# A lower bound from separate bonds, with squares for the couplings between them: two S–H σ bonds of the sulfonium ion with its S–H2, S–H3 and S–H4 bonds stretched to 1.55 Å

The sulfonium ion (H₃S⁺, SMILES [SH3+]), with its S–H2, S–H3 and S–H4 bonds stretched from 1.36 to 1.55 Å. We keep 4 electrons in 4 atom-centred combinations of RHF/6-31G* orbitals, and freeze the other 14. They are 1 = sp(S→H2), 2 = s(H2), 3 = sp(S→H3), 4 = s(H3). Only the Coulomb integrals (pp|qq) and the larger exchange integrals (pq|pq) are kept, and the mean field of the others is included in h.

H = Σ h_pq E_pq + ½ Σ (pq|rs) (E_pq E_rs − δ_qr E_ps), where E_pq = a†_p↑ a_q↑ + a†_p↓ a_q↓. It is defined by these rounded integrals, in units of 10 millihartree, with h_pq = h_qp and (pq|rs) = (qp|rs) = (rs|pq). Any others are zero.
h11 = −203, h22 = −169, h33 = −203, h44 = −169, h12 = −23, h13 = −6, h14 = −4, h23 = −4, h24 = −2, h34 = −23
(11|11) = 58, (11|22) = 39, (11|33) = 48, (11|44) = 30, (22|22) = 76, (22|33) = 30, (22|44) = 22, (33|33) = 58, (33|44) = 39, (44|44) = 76
(13|13) = 5

Proved bounds are rounded outwards, the gaps between them come from the printed numbers, and a number after “at most” is rounded up. Means, estimates and other approximate numbers below are rounded one at a time, so a list of them can miss its exact total in the last digit, and one that shows as zero may just be small. The bounds and gains that are used to compare choices come from unrounded coefficients, so a proof with rounded ones can differ from them. Choices that are combined are tuned again together, so their gains do not simply add.

The aim is to bound the lowest energy E of 4 electrons from below, while solving nothing larger than two orbitals. Write E12 for E_pq with p = 1 and q = 2, n1 = E11, T12 = E12 + E21, d1 = n1 (n1 − 1)/2 for double occupation, and |X|² = X†X.

An exchange integral K = (pq|pq) contributes −½ K n_p n_q − 2K S_p·S_q + K P_pq to H, where S_p is the spin in orbital p and P_pq = (E_pq² + E_qp²)/2 moves a pair. Between fragments, count its first term as part of the Coulomb repulsion.

## Choosing the fragments

Keep together pairs of orbitals that form bonds in the Hartree–Fock state, and give each fragment the number of electrons that it has there, rounded:
A: orbitals 1 and 2, joined by h12 = −23, with two electrons
B: orbitals 3 and 4, joined by h34 = −23, with two electrons
Solving each bond in the mean field of the rest gives occupations near m = (1.2, 0.8, 1.2, 0.8). The potential that these put on each orbital from the other fragments is (78.6, 53.6, 78.6, 53.6). Measure each fragment's excess of electrons Q, and each bond's dipole D, from them:
QA = n1 + n2 − 2, QB = n3 + n4 − 2
DA = (n1 − n2)/2 − 0.2, DB = (n3 − n4)/2 − 0.2

Then, with the mean field's double counting as the constant,
H = −137.2 + HA + HB + W − 6 T13 − 4 T14 − 4 T23 − 2 T24 − 10 S1·S3 + 5 P13
HA = −124.4 n1 − 115.4 n2 + 58 d1 + 76 d2 + 39 n1 n2 − 23 T12
HB = −124.4 n3 − 115.4 n4 + 58 d3 + 76 d4 + 39 n3 n4 − 23 T34
W = 31.875 QA QB + 11.75 QA DB + 11.75 QB DA + 7.5 DA DB

## A trial state

Each bond's lowest singlet comes from a 3 × 3 matrix. With the electrons created in the order of their orbitals, up before down, the fragments' states are close to
φA = 50|20⟩ + 50|↑↓⟩ − 50|↓↑⟩ + 28|02⟩, with ⟨HA⟩ ≈ −236.74 and ⟨DA²⟩ ≈ 0.35
φB = 50|20⟩ + 50|↑↓⟩ − 50|↓↑⟩ + 28|02⟩, with ⟨HB⟩ ≈ −236.74 and ⟨DB²⟩ ≈ 0.35
From the unrounded means, their product Φ has an energy of about −610.68. Mixing in a little of what the couplings do to it, in amounts that are tuned numerically with the whole of H, gives
ψ = (1 − 0.06 DA DB + 0.05 E13 + 0.04 E14 + 0.02 E23 + 0.05 E31 + 0.04 E32 + 0.02 E41) Φ
and summing exactly over its determinants shows that E ≤ −610.86.

## A first bound

Each T lies between −2 and 2, so the hops between fragments contribute at least −32. Each P_pq − 2 S_p·S_q is at least −1, as its two parts act on different occupations, so the exchange contributes at least −5. W has only cross terms, and since 2xy ≥ −x² − y², it becomes a sum of squares once enough of each Q² and D² is added. What is added is subtracted from that fragment's Hamiltonian. The amounts are tuned numerically. A Q² costs nothing so long as the fragment still prefers its own number of electrons, but a D² costs its mean value, so the tuning keeps those small.

Completing squares exactly, with the last Q eliminated, confirms that
W + 35.6 QA² + 35.6 QB² + 5.6 DA² + 5.6 DB² ≥ 0.
Subtract from each fragment's Hamiltonian all the terms that were added for it to complete squares, and also μQ, with μ = −47, which changes nothing as the Q add up to zero. Its lowest levels with each number of electrons, rounded down, are then these.

| fragment | 0 | 1 | 2 | 3 | 4 |
| --- | --- | --- | --- | --- | --- |
| A | −236.63 | −227.38 | −238.79 | −231.05 | −238.23 |
| B | −236.63 | −227.38 | −238.79 | −231.05 | −238.23 |

Adding the lowest of each gives E ≥ −137.2 − 32 − 5 − 238.79 − 238.79 = −651.78.

The lower bound is at most 40.92 below the upper bound. Evaluating each nonnegative part in ψ shows where that slack lies.

| part | slack |
| --- | --- |
| the bound on the hops | 31.69 |
| the bound on the exchange | 5.01 |
| the quadratic form | 3.97 |
| fragment A, above its lowest level | 0.13 |
| fragment B, above its lowest level | 0.13 |
| rounding of the total and of the rows above | −0.01 |

## What to improve

The couplings lower the energy from Φ to ψ by only about 0.18, as they act at second order, while this bound pays for them at first order. The cure is to use squares whose large part gives zero on Φ.

For the hops, it may help to use each bond's bonding and antibonding orbitals, which are nearly full and nearly empty unless the bond is stretched. Name them after the bond, with a star for antibonding. Before normalizing, simple ones are
A = (4, 3) and A* = (3, −4) on orbitals 1 and 2, with ⟨nA*⟩ ≈ 0.04 in φA
B = (4, 3) and B* = (3, −4) on orbitals 3 and 4, with ⟨nB*⟩ ≈ 0.04 in φB
Between the normalized orbitals, the hops are
−8.4 T(A, B) − 0.8 T(A, B*) − 0.8 T(A*, B) + 0.4 T(A*, B*)

With the best coefficients, better squares would gain this much (computed, not proved).

| better squares for | gain |
| --- | --- |
| the hops as they stand | 13.14 |
| the hops in terms of bonding and antibonding orbitals | 30.73 |
| the exchange | 3.98 |
| the dipoles | 3.71 |

Combined with the exchange and the dipoles, the two ways of treating the hops would gain about 23.00 and 38.62 in all, when tuned together. Treat the hops in terms of bonding and antibonding orbitals, the exchange and the dipoles.

Besides rounding, two things can make a proof fall short: its tuning leaves safety margins, and it doesn't split a coupling between two fragments if either unrounded part would be under a fifth of it.

## Squares for the hops that Pauli's principle blocks

A hop τ T between two nearly full orbitals p and q can hardly act. Summing over spin, |α a_p† − τ a_q†|²/α = τ T_pq + α (2 − n_p) + (τ²/α)(2 − n_q), in which both new terms nearly vanish on Φ. Between two nearly empty orbitals, use |α a_p + τ a_q|²/α in the same way. With α tuned, and rounding up,
−8.4 T(A, B) + 8.4(2 − nA) + 8.4(2 − nB) ≥ 0
0.4 T(A*, B*) + 0.4 nA* + 0.4 nB* ≥ 0

## Squares for the charge transfer

Let [Q > 0] and [Q < 0] project on too many and too few electrons in the fragment of orbital p. Removing an electron from p either starts from Q > 0 or ends at Q < 0, so, summing over spin,
|α a_p [Q > 0] + τ a_q|²/α + |α′ a_p† [Q < 0] − τ a_q†|²/α′ = τ T_pq + α n_p [Q > 0] + (τ²/α) n_q + α′ (2 − n_p) [Q < 0] + (τ²/α′)(2 − n_q).
The terms with α and α′ act only on ionized fragments, whose levels have room to come down. A hop's coefficient can be split into a part τ for each of its ends, to use the room in both fragments. With tuned values, and rounding up,
−0.64 T(A, B*) + 1.6 nA [QA > 0] + 0.26 nB* + 10(2 − nA) [QA < 0] + 0.05(2 − nB*) ≥ 0
−0.16 T(A, B*) + 2.6 nB* [QB > 0] + 0.01 nA + 0.42(2 − nB*) [QB < 0] + 0.07(2 − nA) ≥ 0
−0.16 T(A*, B) + 2.2 nA* [QA > 0] + 0.02 nB + 0.54(2 − nA*) [QA < 0] + 0.05(2 − nB) ≥ 0
−0.64 T(A*, B) + 1.8 nB [QB > 0] + 0.23 nA* + 9.1(2 − nB) [QB < 0] + 0.05(2 − nA*) ≥ 0

## Squares for the exchange

The spin S_p of one orbital in a bond turns the bond's singlet into its triplet. So does the anti-Hermitian spin current S_pq − S_qp, where S_pq = ½ a_p† σ a_q with σ the Pauli matrices. A combination Y of the two annihilates the singlet if, apart from its sign, the current's coefficient is the covalent amplitude divided by the sum of the ionic ones. Rounding that gives
Y1 = S1 − 0.64(S12 − S21)
Y3 = S3 − 0.64(S34 − S43)

For a spin S_r in another fragment, summing over components, |α Y_p + ½ τ S_r|²/α = τ S_p·S_r + α |Y_p|² + (τ²/4α) S_r², and α can grow until an excited level of p's fragment comes down to its ground state. With tuned values, and rounding up,
−5 S1·S3 + 13|Y1|² + 0.49 S3² ≥ 0
−5 S1·S3 + 13|Y3|² + 0.49 S1² ≥ 0

Removing a pair from orbital p, with b_p = a_p↓ a_p↑, either starts from Q > 0 in its fragment or ends at Q < −1. With brackets for the projectors on these, and e_p = 1 − n_p + d_p for an empty orbital, the squares |α b_p [Q > 0] + τ b_q|²/α + |α′ b_p† [Q < −1] + τ b_q†|²/α′ give, after rounding up,
3 P13 + 16 d1 [QA > 0] + 0.57 d3 + 20 e1 [QA < −1] + 0.45 e3 ≥ 0
2 P13 + 13 d3 [QB > 0] + 0.31 d1 + 14 e3 [QB < −1] + 0.29 e1 ≥ 0

## Squares for the dispersion

Give half of each product of two dipoles to each of its bonds. The terms of W with a dipole are then Σ D V, where the fields are
VA = 11.75 QB + 3.75 DB
VB = 11.75 QA + 3.75 DA
D doesn't vanish on a bond's state φ, but the anti-Hermitian current E_pq − E_qp excites φ in nearly the same way. So R = D + y (E_pq − E_qp) nearly annihilates it, when y minimizes the length of Rφ:
RA = DA − 0.37(E12 − E21), with ⟨|RA|²⟩ ≈ 0.003 in φA
RB = DB − 0.37(E34 − E43), with ⟨|RB|²⟩ ≈ 0.003 in φB
The current drops out of the cross term of the square w |R + V/2w|² = w |R|² + D V + V²/4w, because it commutes with V. That replaces D V by −V²/4w, a polarization energy, and subtracts w |R|² from the bond's Hamiltonian. So w can grow until that brings one of the bond's other levels down to φ. Tuning all the coefficients together gives w = 14.1 for A and w = 14.4 for B. What is left of W is its terms with two Q, which we call W′.

## The improved bound

Completing squares exactly, with the last Q eliminated, confirms that
W′ − VA²/56.4 − VB²/57.6 + 20.3 QA² + 22.7 QB² + 0.5 DA² + 0.5 DB² ≥ 0.
Subtract from each fragment's Hamiltonian all the terms that were added for it to complete squares, and also μQ, with μ = −47, which changes nothing as the Q add up to zero. Its lowest levels with each number of electrons, rounded down, are then these.

| fragment | 0 | 1 | 2 | 3 | 4 |
| --- | --- | --- | --- | --- | --- |
| A | −234.20 | −236.20 | −237.95 | −236.43 | −202.58 |
| B | −235.89 | −237.40 | −238.06 | −237.18 | −210.73 |

Adding the lowest of each gives E ≥ −137.2 − 237.95 − 238.06 = −613.21.

The lower bound is at most 2.35 below the upper bound. Evaluating each nonnegative part in ψ shows where that slack lies.

| part | slack |
| --- | --- |
| the squares for T(A, B) | 0.54 |
| the squares for T(A, B*) | 0.07 |
| the squares for T(A*, B) | 0.09 |
| the squares for T(A*, B*) | 0.03 |
| the squares for S1·S3 | 0.46 |
| the squares for P13 | 0.38 |
| the square with RA | 0.09 |
| the square with RB | 0.09 |
| the quadratic form | 0.20 |
| fragment A, above its lowest level | 0.20 |
| fragment B, above its lowest level | 0.19 |
| rounding of the total and of the rows above | 0.01 |

## Result

So −613.21 ≤ E ≤ −610.86 is proved for this Hamiltonian. The window is 2.35 wide (about 24 millihartree). Diagonalizing in floating point gives E ≈ −610.99, which isn't part of the proof.

# The same method for two S–H σ bonds of the sulfonium ion with its S–H2, S–H3 and S–H4 bonds stretched to 2.10 Å

The sulfonium ion (H₃S⁺, SMILES [SH3+]), with its S–H2, S–H3 and S–H4 bonds stretched from 1.36 to 2.10 Å. We keep 4 electrons in 4 atom-centred combinations of RHF/6-31G* orbitals, and freeze the other 14. They are 1 = p(S→H2), 2 = s(H2), 3 = p(S→H3), 4 = s(H3). Only the Coulomb integrals (pp|qq) and the larger exchange integrals (pq|pq) are kept, and the mean field of the others is included in h.

H = Σ h_pq E_pq + ½ Σ (pq|rs) (E_pq E_rs − δ_qr E_ps), where E_pq = a†_p↑ a_q↑ + a†_p↓ a_q↓. It is defined by these rounded integrals, in units of 10 millihartree, with h_pq = h_qp and (pq|rs) = (qp|rs) = (rs|pq). Any others are zero.
h11 = −180, h22 = −142, h33 = −180, h44 = −142, h12 = −11, h13 = −2, h14 = −1, h23 = −1, h24 = −1, h34 = −11
(11|11) = 51, (11|22) = 29, (11|33) = 44, (11|44) = 23, (22|22) = 70, (22|33) = 23, (22|44) = 17, (33|33) = 51, (33|44) = 29, (44|44) = 70
(13|13) = 3

The aim is to bound the lowest energy E of 4 electrons from below, while solving nothing larger than two orbitals.

## Choosing the fragments

Keep together pairs of orbitals that form bonds in the Hartree–Fock state, and give each fragment the number of electrons that it has there, rounded:
A: orbitals 1 and 2, joined by h12 = −11, with two electrons
B: orbitals 3 and 4, joined by h34 = −11, with two electrons
Solving each bond in the mean field of the rest gives occupations near m = (1.2, 0.8, 1.2, 0.8). The potential that these put on each orbital from the other fragments is (69.4, 41.2, 69.4, 41.2). Measure each fragment's excess of electrons Q, and each bond's dipole D, from them:
QA = n1 + n2 − 2, QB = n3 + n4 − 2
DA = (n1 − n2)/2 − 0.2, DB = (n3 − n4)/2 − 0.2

Then, with the mean field's double counting as the constant,
H = −116.24 + HA + HB + W − 2 T13 − T14 − T23 − T24 − 6 S1·S3 + 3 P13
HA = −110.6 n1 − 100.8 n2 + 51 d1 + 70 d2 + 29 n1 n2 − 11 T12
HB = −110.6 n3 − 100.8 n4 + 51 d3 + 70 d4 + 29 n3 n4 − 11 T34
W = 26.375 QA QB + 12.75 QA DB + 12.75 QB DA + 13.5 DA DB

## A trial state

Each bond's lowest singlet comes from a 3 × 3 matrix. With the electrons created in the order of their orbitals, up before down, the fragments' states are close to
φA = 43|20⟩ + 50|↑↓⟩ − 50|↓↑⟩ + 17|02⟩, with ⟨HA⟩ ≈ −195.68 and ⟨DA²⟩ ≈ 0.25
φB = 43|20⟩ + 50|↑↓⟩ − 50|↓↑⟩ + 17|02⟩, with ⟨HB⟩ ≈ −195.68 and ⟨DB²⟩ ≈ 0.25
From the unrounded means, their product Φ has an energy of about −507.59. Mixing in a little of what the couplings do to it, in amounts that are tuned numerically with the whole of H, gives
ψ = (1 − 0.13 DA DB + 0.04 E13 + 0.04 E31) Φ
and summing exactly over its determinants shows that E ≤ −507.75.

## A first bound

Each T lies between −2 and 2, so the hops between fragments contribute at least −10. Each P_pq − 2 S_p·S_q is at least −1, as its two parts act on different occupations, so the exchange contributes at least −3.

Completing squares exactly, with the last Q eliminated, confirms that
W + 25.9 QA² + 25.9 QB² + 10 DA² + 10 DB² ≥ 0.
Subtract from each fragment's Hamiltonian all the terms that were added for it to complete squares, and also μQ, with μ = −46, which changes nothing as the Q add up to zero. Its lowest levels with each number of electrons, rounded down, are then these.

| fragment | 0 | 1 | 2 | 3 | 4 |
| --- | --- | --- | --- | --- | --- |
| A | −196.00 | −191.88 | −198.48 | −197.98 | −197.80 |
| B | −196.00 | −191.88 | −198.48 | −197.98 | −197.80 |

Adding the lowest of each gives E ≥ −116.24 − 10 − 3 − 198.48 − 198.48 = −526.2.

The lower bound is at most 18.45 below the upper bound.

| part | slack |
| --- | --- |
| the bound on the hops | 9.93 |
| the bound on the exchange | 3.00 |
| the quadratic form | 4.86 |
| fragment A, above its lowest level | 0.33 |
| fragment B, above its lowest level | 0.33 |

## What to improve

The couplings lower the energy from Φ to ψ by only about 0.16, as they act at second order, while this bound pays for them at first order.

For the hops, it may help to use each bond's bonding and antibonding orbitals, which are nearly full and nearly empty unless the bond is stretched. Before normalizing, simple ones are
A = (4, 3) and A* = (3, −4) on orbitals 1 and 2, with ⟨nA*⟩ ≈ 0.13 in φA
B = (4, 3) and B* = (3, −4) on orbitals 3 and 4, with ⟨nB*⟩ ≈ 0.13 in φB
Between the normalized orbitals, the hops are
−2.6 T(A, B) − 0.2 T(A, B*) − 0.2 T(A*, B) − 0.4 T(A*, B*)

With the best coefficients, better squares would gain this much (computed, not proved).

| better squares for | gain |
| --- | --- |
| the hops as they stand | 4.55 |
| the hops in terms of bonding and antibonding orbitals | 9.19 |
| the exchange | 1.58 |
| the dipoles | 4.40 |

Combined with the exchange and the dipoles, the two ways of treating the hops would gain about 11.63 and 15.55 in all, when tuned together. Treat the hops in terms of bonding and antibonding orbitals, the exchange and the dipoles.

## Squares for the hops that Pauli's principle blocks

With α tuned, and rounding up,
−2.6 T(A, B) + 2.62(2 − nA) + 2.59(2 − nB) ≥ 0
−0.4 T(A*, B*) + 0.42 nA* + 0.39 nB* ≥ 0

## Squares for the charge transfer

With tuned values, and rounding up,
−0.2 T(A, B*) + 0.69 nA [QA > 0] + 0.06 nB* + 1.5(2 − nA) [QA < 0] + 0.03(2 − nB*) ≥ 0
−0.2 T(A*, B) + 0.46 nB [QB > 0] + 0.09 nA* + 2.2(2 − nB) [QB < 0] + 0.02(2 − nA*) ≥ 0

## Squares for the exchange

The spin S_p of one orbital in a bond turns the bond's singlet into its triplet. So does the anti-Hermitian spin current S_pq − S_qp, where S_pq = ½ a_p† σ a_q with σ the Pauli matrices. A combination Y of the two annihilates the singlet if, apart from its sign, the current's coefficient is the covalent amplitude divided by the sum of the ionic ones. Rounding that gives
Y1 = S1 − 0.83(S12 − S21)
Y3 = S3 − 0.83(S34 − S43)

With tuned values, and rounding up,
−3 S1·S3 + 5.6|Y1|² + 0.41 S3² ≥ 0
−3 S1·S3 + 5.7|Y3|² + 0.4 S1² ≥ 0

Removing a pair from orbital p, with b_p = a_p↓ a_p↑, either starts from Q > 0 in its fragment or ends at Q < −1. With brackets for the projectors on these, and e_p = 1 − n_p + d_p for an empty orbital, the squares |α b_p [Q > 0] + τ b_q|²/α + |α′ b_p† [Q < −1] + τ b_q†|²/α′ give
P13 + 4.5 d1 [QA > 0] + 0.23 d3 + 5.5 e1 [QA < −1] + 0.19 e3 ≥ 0
2 P13 + 6.3 d3 [QB > 0] + 0.64 d1 + 8.6 e3 [QB < −1] + 0.47 e1 ≥ 0

## Squares for the dispersion

The terms of W with a dipole are then Σ D V, where the fields are
VA = 12.75 QB + 6.75 DB
VB = 12.75 QA + 6.75 DA
D doesn't vanish on a bond's state φ, but the anti-Hermitian current E_pq − E_qp excites φ in nearly the same way. So R = D + y (E_pq − E_qp) nearly annihilates it, when y minimizes the length of Rφ:
RA = DA − 0.28(E12 − E21), with ⟨|RA|²⟩ ≈ 0.016 in φA
RB = DB − 0.28(E34 − E43), with ⟨|RB|²⟩ ≈ 0.016 in φB
Tuning all the coefficients together gives w = 14.1 for A and w = 14.1 for B.

## The improved bound

Completing squares exactly, with the last Q eliminated, confirms that
W′ − VA²/56.4 − VB²/56.4 + 20.2 QA² + 19.1 QB² + 1.5 DA² + 1.5 DB² ≥ 0.
Subtract from each fragment's Hamiltonian all the terms that were added for it to complete squares, and also μQ, with μ = −50, which changes nothing as the Q add up to zero. Its lowest levels with each number of electrons, rounded down, are then these.

| fragment | 0 | 1 | 2 | 3 | 4 |
| --- | --- | --- | --- | --- | --- |
| A | −195.68 | −196.81 | −197.25 | −196.78 | −174.77 |
| B | −195.46 | −196.62 | −197.16 | −196.62 | −171.18 |

Adding the lowest of each gives E ≥ −116.24 − 197.25 − 197.16 = −510.65.

The lower bound is at most 2.90 below the upper bound.

| part | slack |
| --- | --- |
| the squares for T(A, B) | 0.66 |
| the squares for T(A, B*) | 0.05 |
| the squares for T(A*, B) | 0.04 |
| the squares for T(A*, B*) | 0.11 |
| the squares for S1·S3 | 0.43 |
| the squares for P13 | 0.26 |
| the square with RA | 0.34 |
| the square with RB | 0.34 |
| the quadratic form | 0.36 |
| fragment A, above its lowest level | 0.15 |
| fragment B, above its lowest level | 0.16 |

## Result

So −510.65 ≤ E ≤ −507.75 is proved for this Hamiltonian. The window is 2.90 wide (about 29 millihartree). Diagonalizing in floating point gives E ≈ −507.90, which isn't part of the proof.